A spin glass with local fields on the checkerboard lattice, repeating every 18 sites

The infinite checkerboard lattice consists of the integer points (x, y) with x + y odd, with metric R² = x² + y². Only symmetries that also keep the grid of points with x and y both even count. Spins σ = ±1 have H = −Σ J σσ′ − Σ η σ, with bonds on the pairs at R² = 2 and those at 4 with a grid point at their midpoint. The couplings have periods (6,0) and (0,6). A cell's sites are a (1,0), b (3,0), c (5,0), d (0,1), e (2,1), f (4,1), g (1,2), h (3,2), i (5,2), j (0,3), k (2,3), l (4,3), m (1,4), n (3,4), o (5,4), p (0,5), q (2,5), r (4,5). Two letters name a bond, which may cross into the next cell. Unless listed, J = 1 and η = 0.

Sample 1: J = −1 on cd, dg, di, gi, km, ln, lr, mo, nr, op; η = −1 on b, j, k; η = 2 on f, l, m, o.
Sample 2: J = −1 on br, cp, eg; η = 1 on h; η = −2 on l, o, r; η = 2 on a.
Sample 3: J = −1 on ae, ap, aq, bq, cp, fi, hl, kq, lr; η = −1 on a, g, r; η = 1 on d; η = 2 on j, p.
Sample 4: J = −1 on br, dg, ek, fr, gj, gk, hi; η = −1 on e, f, h, m; η = −2 on i, o, p; η = 2 on c, d, g.

Bound each sample's ground-state energy per cell, E₀, over all configurations of the infinite lattice.

Per cell, E = −S + 2W, where S is the sum of the strengths |J| and |η|, and W is that sum over the broken (positive) terms. A loop with a negative product of J, or a path [a…b] with a negative product of J and its two end fields, must break one of these terms. If such loops and paths are weighted so that those through each term add to at most its strength, their total weight is at most W. Those tried here repeat no letter, paths have at most 6 terms, and loops must close in the infinite lattice.

Sample 1 has S = 65. Its shortest candidates have 3 terms ([bf], [jm], [jo], [mo], acd, cdp, dgi, dgj, dij, gij, jmo, jop, kmn, kmq, lno, lnr, lor, nor), and the best weights give W ≥ 10. Breaking bf, cd, di, gj, jo, km, lr, mo, no, j in every cell (a single letter is a field) would pay for these, but gives adge no break. Allowing up to 4, 5 terms (51, 166 candidates) gives 12, 13.
The certificate puts weight 1 on gij, kmq, [bf], [jm], [mo], adge, acdp, bqnr, cpor, [frl], diloj, ehlnk, [khfl]. So E₀ ≥ −65 + 2·13 = −39.
Setting σ = +1 on the whole cell breaks cd, dg, di, gi, km, ln, lr, mo, nr, op, b, j, k, so W = 13 and E₀ = −39. The shortest loops and paths proved 77% of W. A ground state can break terms with spare strength only at zero density, and here these are ab, aq, bc, be, cf, eq, fi, gh, gk, hi, jp, mn, mp, no, o.

Sample 2 has S = 63. Its shortest candidates have 3 terms ([hl], acp, bcr, bfr, cdp, egh, egk), and the best weights give W ≥ 4. Breaking br, cp, eg, hl in every cell would pay for these, but gives [apo] no break. Allowing up to 4 terms (23 candidates) gives 6.
The certificate puts weight 1 on bfr, cdp, egh, [hl], [apo], [acr]. So E₀ ≥ −63 + 2·6 = −51.
Setting σ = −1 on the whole cell breaks br, cp, eg, a, h, so W = 6 and E₀ = −51. The shortest loops and paths proved 67% of W.

Sample 3 has S = 62. Its shortest candidates have 3 terms ([ad], [dg], [gj], abe, adp, beq, cdp, fhi, fhl, fil, hil, kmq, knq, lnr, lor), and the best weights give W ≥ 8. Breaking be, dp, fh, il, kq, lr, a, g in every cell would pay for these, but gives adge no break. Allowing up to 4, 5 terms (43, 136 candidates) gives 9, 10.
The certificate puts weight 1 on abe, cdp, fil, kmq, lor, [ad], [gj], hknl, bfheq, [jonr]. So E₀ ≥ −62 + 2·10 = −42.
Setting σ = −1 only on a, b, c, f, r breaks ad, be, cd, fh, fl, hl, kq, nr, or, g, so W = 10 and E₀ = −42. The shortest loops and paths proved 80% of W.

Sample 4 has S = 70. Its shortest candidates have 3 terms ([cf], [cp], [dg], [di], [dp], [eg], [gh], [gi], [hi], bcr, cfr, dgi, ehk, fhi, ghk, gij, hil), and the best weights give W ≥ 10. Breaking bc, cf, cp, gi, hi, hk, d, g in every cell would pay for these, but gives adge no break. Allowing up to 4 terms (62 candidates) gives 11.
The certificate puts weight 1 on ehk, gij, hil, [cf], [cp], [di], [dp], [eg], [gh], bqnr, bcrf. So E₀ ≥ −70 + 2·11 = −48.
Setting σ = +1 only on g breaks br, eg, ek, fr, gh, gi, hi, c, d, so W = 11 and E₀ = −48. The shortest loops and paths proved 91% of W.

All this took 2 s.